Casimir inequalities for the spin-(3/2, ½, 3/2) Heisenberg isosceles triangular tube

Each cell n ∈ ℤ has spins aₙ, bₙ and cₙ of lengths 3/2, ½ and 3/2 (ħ = 1), and

H = Σₙ [4 (aₙ·aₙ₊₁ + bₙ·bₙ₊₁ + cₙ·cₙ₊₁) + 3 (aₙ·bₙ + bₙ·cₙ) − 4 aₙ·cₙ].

Bound the ground-state energy per cell, e, in exact rationals by adding angular momenta.

Bounds and percentage ranges are rounded outwards (lower ends down, upper ends up). The gap and percentages come from the printed bounds.

Averaged over n, let x = ⟨aₙ·aₙ₊₁ + cₙ·cₙ₊₁⟩/2, y = ⟨bₙ·bₙ₊₁⟩, z = ⟨aₙ·bₙ + bₙ·cₙ⟩/2 and u = ⟨aₙ·cₙ⟩, so that e = 8x + 4y + 6z − 4u. A block here is two groups of spins, with one coupling inside each and one between them. The pairs in a group of total length A add up to [A(A + 1) − Σs(s + 1)]/2, and groups of lengths A ≥ B have a scalar product in [−B(A + 1), AB]. A block's lowest level, averaged over its images under the lattice's symmetries, is a linear inequality on the means, and a linear program combines these.

Single bonds give x ≥ −15/4, y ≥ −3/4, z ≥ −5/4 and u ≤ 9/4, so e ≥ −30 − 3 − 15/2 − 9 = −99/2 = −49.5.

Blocks of three spins:
- a₂·(a₁ + a₃) ≥ −3/2×(3 + 1), so x ≥ −3 (the last optimum had −15/4).
- b₂·(b₁ + b₃) ≥ −½×(1 + 1), so y ≥ −1/2 (was −3/4).
- b₁·(a₁ + c₁) ≥ −½×(3 + 1), so z ≥ −1 (was −5/4).
Then e = 8x + 4y + 6z − 4u ≥ −24 − 2 − 6 − 9 = −41. An optimal point is x = −3, y = −1/2, z = −1, u = 9/4.

Blocks of four spins:
- a₂·(a₁ + b₂ + a₃) ≥ −3/2×(7/2 + 1), so 2x + z ≥ −27/4 (was −7).
- b₂·(b₁ + a₂ + b₃) ≥ −½×(5/2 + 1), so 2y + z ≥ −7/4 (was −2).
Then e = 4(2x + z) + 2(2y + z) − 4u ≥ −27 − 7/2 − 9 = −79/2 = −39.5. An optimal point is x = −3, y = −1/2, z = −3/4, u = 9/4. Such blocks of five or six gain nothing in x, y, z and u alone.

All two-group blocks of up to six among seven consecutive spins (ordered a₁, b₁, c₁, a₂, …), with 10 unknowns, stay at −79/2.

From above, take products of blocks in which two groups at full length are coupled to their least total spin. The projection theorem gives the moments, and a bond between blocks has their product. Periods of 1, 2 and 3 cells were searched.
- Single spins, repeated every two cells: point a₁, c₁, b₂ up and b₁, a₂, c₂ down. Then x = −9/4, y = −1/4, z = −3/4 and u = 9/4, so e ≤ −65/2 = −32.5.
- Pairs: nothing lower was found.
- Up to four spins: nothing lower was found.

Numerically, weighted clusters of 8 spins certify e ≥ −38.959 (0.2 s for the best cluster tried), and a matrix-product state of bond dimension 32 certifies e ≤ −36.244 (2 s). The gap between the rational bounds −79/2 and −65/2 is 7.00, about 19% of |e| ≈ 36.244. By the numerical bounds, the rational lower bound's own error is 7 to 47% of that gap.

The matrix-product state has x = −2.6414, y = −0.3061, z = −0.8838 and u = 2.1465 (uncertified). Its excess over −79/2, which includes its own error, is the sum of each inequality's slack times its multiplier:

inequality | slack | multiplier | product
2x + z ≥ −27/4 | 0.5834 | 4 | 2.3336
2y + z ≥ −7/4 | 0.2540 | 2 | 0.5080
u ≤ 9/4 | 0.1035 | 4 | 0.4140

These products, from the rounded means, add up to 3.2556.